Low levels of a potential that changes its power, bounded by tangent power laws

In the continuum in three dimensions, H = −∇² + V(r) (ħ = 1, mass ½), with V(r) = 4√(1 + r⁴). A level (n,ℓ) has n radial nodes and angular momentum ℓ. Bound (0,0), (0,1), (0,2), (1,1), (2,0), (1,2), (0,4), (2,1) and (1,3), with errors relative to each level's kinetic energy.

Bounds are rounded outwards (lower ones down, upper ones up). Errors and gaps come from the printed numbers.

Here V′ = 8r³/√(1 + r⁴) is positive, and V″ = 8r²(3 + r⁴)/(1 + r⁴)^(3/2). If V is a convex function of h(r), each tangent c + a h lies below V and bounds every level from below, by min–max. Concavity gives upper bounds. Any contact radius t is valid. The tables round the best t, and give the tangent's a and c, the level in the potential a h, and the bound that results. Errors are measured from the middle of the node count's intervals, in the last table.

For h = r², rV″ − V′ = 16r³/(1 + r⁴)^(3/2) is positive, so V is convex in h. Then a = 4t²/√(1 + t⁴) and c = 4/√(1 + t⁴). The oscillator gives E ≥ c + M√a, with M = 4n + 2ℓ + 3. This is best where t³V′ = 8t⁶/√(1 + t⁴) equals 0.5M².
level | M | t | a | c | level of a h | lower | error
(0,0) | 3 | 0.96 | 2.7108 | 2.941 | 4.939 | 7.88 | 13%
(0,1) | 5 | 1.18 | 3.249 | 2.333 | 9.012 | 11.34 | 6.1%
(0,2) | 7 | 1.37 | 3.5302 | 1.881 | 13.152 | 15.03 | 3.1%
(1,1) | 9 | 1.53 | 3.6784 | 1.571 | 17.261 | 18.83 | 5.8%
(2,0) | 11 | 1.68 | 3.7703 | 1.336 | 21.359 | 22.69 | 5.8%
(1,2) | 11 | 1.68 | 3.7703 | 1.336 | 21.359 | 22.69 | 3.8%
(0,4) | 11 | 1.68 | 3.7703 | 1.336 | 21.359 | 22.69 | 1.1%
(2,1) | 13 | 1.82 | 3.8293 | 1.156 | 25.439 | 26.59 | 4.4%
(1,3) | 13 | 1.82 | 3.8293 | 1.156 | 25.439 | 26.59 | 2.5%

For h = r⁴, rV″ − 3V′ = −16r⁷/(1 + r⁴)^(3/2) is negative, so V is concave in h. Then a = 2/√(1 + t⁴) and c = 2(2 + t⁴)/√(1 + t⁴). By scaling, E ≤ c + ε a^(1/3), where ε is a node-count bound for −∇² + r⁴.
level | ε | t | a | c | level of a h | upper | error
(0,0) | 3.7997 | 1 | 1.414 | 4.243 | 4.265 | 8.51 | 12%
(0,1) | 7.1085 | 1.22 | 1.1154 | 4.702 | 7.372 | 12.08 | 10%
(0,2) | 10.843 | 1.4 | 0.90894 | 5.310 | 10.503 | 15.82 | 8.9%
(1,1) | 16.033 | 1.6 | 0.72770 | 6.224 | 14.421 | 20.65 | 15%
(2,0) | 21.239 | 1.77 | 0.6082 | 7.19 | 17.99 | 25.2 | 18%
(1,2) | 20.644 | 1.76 | 0.6144 | 7.12 | 17.55 | 24.7 | 15%
(0,4) | 19.302 | 1.71 | 0.64717 | 6.828 | 16.696 | 23.53 | 6.7%
(2,1) | 26.351 | 1.92 | 0.5236 | 8.163 | 21.239 | 29.5 | 19%
(1,3) | 25.472 | 1.89 | 0.5392 | 7.96 | 20.73 | 28.7 | 14%

A validated node count gives the true levels. They are shown with the gap between the best bounds above, the uncertified kinetic energy and mean radius, and the local power 1 + rV″/V′ there:
level | E between | envelope gap | ⟨T⟩ | ⟨r⟩ | power
(0,0) | 8.212 and 8.213 | 25% | 2.56 | 0.869 | 3.27
(0,1) | 11.615 and 11.616 | 16% | 4.54 | 1.12 | 2.78
(0,2) | 15.236 and 15.237 | 12% | 6.56 | 1.32 | 2.50
(1,1) | 19.328 and 19.329 | 21% | 8.64 | 1.41 | 2.40
(2,0) | 23.306 and 23.307 | 23% | 10.7 | 1.51 | 2.32
(1,2) | 23.096 and 23.097 | 19% | 10.6 | 1.58 | 2.28
(0,4) | 22.808 and 22.809 | 7.9% | 10.7 | 1.65 | 2.24
(2,1) | 27.147 and 27.148 | 23% | 12.7 | 1.66 | 2.23
(1,3) | 26.912 and 26.913 | 17% | 12.7 | 1.73 | 2.20

Of the eight steps between these levels in order of energy, the envelopes prove (0,0) < (0,1), (0,1) < (0,2), (0,2) < (1,1), (1,1) < (0,4) and (2,0) < (1,3). Convexity in r² itself (Baumgartner–Grosse–Martin) puts (2,0) above (1,2), (1,2) above (0,4) and (2,1) above (1,3), in fact by 0.21, 0.29 and 0.24.